Glauber dynamics of the Blume–Capel model on the three-leg tube

Every site of the three-leg tube (each site has 2 leg bonds and 2 rung bonds) has a spin +, 0 or −. A configuration's weight has a factor 5/6 per leg bond that is ++ or −− (its inverse if +−), 5/3 per rung bond that is ++ or −− (its inverse if +−) and 1/2 per nonzero spin. At rate 1 each site is redrawn given the rest. Bound the generator's least nonzero decay rate Δ, for all large periodic systems whose length is a multiple of 6 cells.

All bounds and ranges are rounded outwards (lower limits down, upper ones up). The percentage width comes from the printed bounds.

Dobrushin's bound. A one-site difference between two coupled copies heals at rate 1. It spreads to a neighbour no faster than its influence, the total variation by which it changes that neighbour's law. So Δ ≥ 1 − Σ influence. Throughout, outside neighbours are treated as independent, even if shared or adjacent, which only adds cases. A site's law, as one neighbour (the partner) changes, with one row for each value of its odds, up to symmetry:
other neighbours | odds +:0:− without the partner | odds if the partner is +, 0, − | influence (decimals rounded up)
leg bond:
leg 0, rung +− | 1:2:1 | 25:60:36, 1:2:1, 36:60:25 | 1/11
leg 0, rung +0 | 25:30:9 | 625:900:324, 25:30:9, 4:4:1 | 0.1065
leg 0, rung ++ | 625:450:81 | 15625:13500:2916, 625:450:81, 100:60:9 | 0.1041
leg +, rung −− | 9:60:100 | 1:8:16, 9:60:100, 81:450:625 | 0.0994
leg +, rung 0− | 1:4:4 | 25:120:144, 1:4:4, 9:30:25 | 0.1077
leg +, rung +− | 25:60:36 | 625:1800:1296, 25:60:36, 1:2:1 | 0.0983
leg +, rung +0 | 625:900:324 | 15625:27000:11664, 625:900:324, 25:30:9 | 0.1029
leg +, rung ++ | 15625:13500:2916 | 390625:405000:104976, 15625:13500:2916, 625:450:81 | 0.1070
rung bond:
leg +−, rung 0 | 1:2:1 | 25:30:9, 1:2:1, 9:30:25 | 1/4
leg +−, rung + | 25:30:9 | 625:450:81, 25:30:9, 1:2:1 | 84/289
leg +0, rung − | 1:4:4 | 25:60:36, 1:4:4, 9:60:100 | 0.2942
leg +0, rung 0 | 25:60:36 | 625:900:324, 25:60:36, 1:4:4 | 0.2693
leg +0, rung + | 625:900:324 | 15625:13500:2916, 625:900:324, 25:60:36 | 0.2811
leg ++, rung − | 25:120:144 | 625:1800:1296, 25:120:144, 1:8:16 | 0.2918
leg ++, rung 0 | 625:1800:1296 | 15625:27000:11664, 625:1800:1296, 25:120:144 | 0.2835
leg ++, rung + | 15625:27000:11664 | 390625:405000:104976, 15625:27000:11664, 625:1800:1296 | 0.2658
With the largest influences rounded up, 1 − (2·0.1077 + 2·0.2942) gives Δ ≥ 0.1962.

Pairs. Minus the generator is a sum H of projectors hₓ = 1 − (conditional average over site x), which commute unless adjacent, so H² ≥ H + Σ{h,h′} over bonds. Also {h,h′} ≥ −c(h + h′), with c the two sites' maximal correlation given the rest. The largest distinct values:
bond | their odds without each other | joint weights | c²
leg | 25:60:36, 25:60:36 | [[625,1800,1296], [1800,4320,2592], [1296,2592,1296]] | 0.00814
leg | 25:60:36, 1:2:1 | [[625,1500,900], [1800,3600,1800], [1296,2160,900]] | 0.00820
leg | 25:60:36, 36:60:25 | [[625,1250,625], [1800,3000,1250], [1296,1800,625]] | 0.00812
leg | 1:2:1, 1:2:1 | [[25,60,36], [60,120,60], [36,60,25]] | 1/121
rung | 15625:27000:11664, 1:2:1 | [[390625,468750,140625], [405000,810000,405000], [104976,349920,291600]] | 0.0622
rung | 15625:27000:11664, 11664:27000:15625 | [[506250000,703125000,244140625], [524880000,1215000000,703125000], [136048896,524880000,506250000]] | 0.0620
rung | 25:60:36, 1:2:1 | [[625,750,225], [900,1800,900], [324,1080,900]] | 0.0620
rung | 1:2:1, 1:2:1 | [[25,30,9], [30,60,30], [9,30,25]] | 1/16
So c ≤ 1/11 on leg bonds and 1/4 on rung bonds. Then 1 − (2·1/11 + 2·1/4) gives Δ ≥ 7/22.

Clusters. A semidefinite program shares the products in H² among the connected sets of k sites, so that each set's Σb{h,h′} + Σah is ≥ 0 for every boundary. Then Δ ≥ 1 − Σa, summed over the sets that contain a site.
k | shapes | boundary cases | Δ ≥ (each a constant) | Δ ≥ (each a depends on the neighbours) | unknowns in the latter | seconds
2 | 2 | 240 | 0.318 | 0.339 | 90 | 0.3

Upper bound. Δ ≤ ⟨H²⟩/⟨H⟩ for any test function. Take Σεₓuₓ, with u = 1, 0, −1 on +, 0, − and ε changing sign across leg bonds only. With dₓ = hₓuₓ, the ratio is 1 + 2Σ_bonds Re(ε*ε′)⟨dd′⟩/Σ_sites |ε|²⟨d²⟩. Each average lies between its extremes over all boundary conditions of a surrounding patch:
patch | ⟨d²⟩ | ⟨dd′⟩ leg | ⟨dd′⟩ rung | Δ ≤
8 sites (0.05 s) | 0.448 to 0.454 | 0.0366 to 0.0379 | −0.108 to −0.105 | 0.377
10 sites (0.07 s) | 0.4513 to 0.4522 | 0.037 to 0.0376 | −0.1074 to −0.1069 | 0.364
12 sites (0.3 s) | 0.4515 to 0.4521 | 0.03733 to 0.03738 | −0.1073 to −0.107 | 0.362
Per cell, the last is 1 + (−6·0.03733 − 6·0.107)/(3·0.4521). So 0.339 ≤ Δ ≤ 0.362, a width of 6.4% of the upper bound.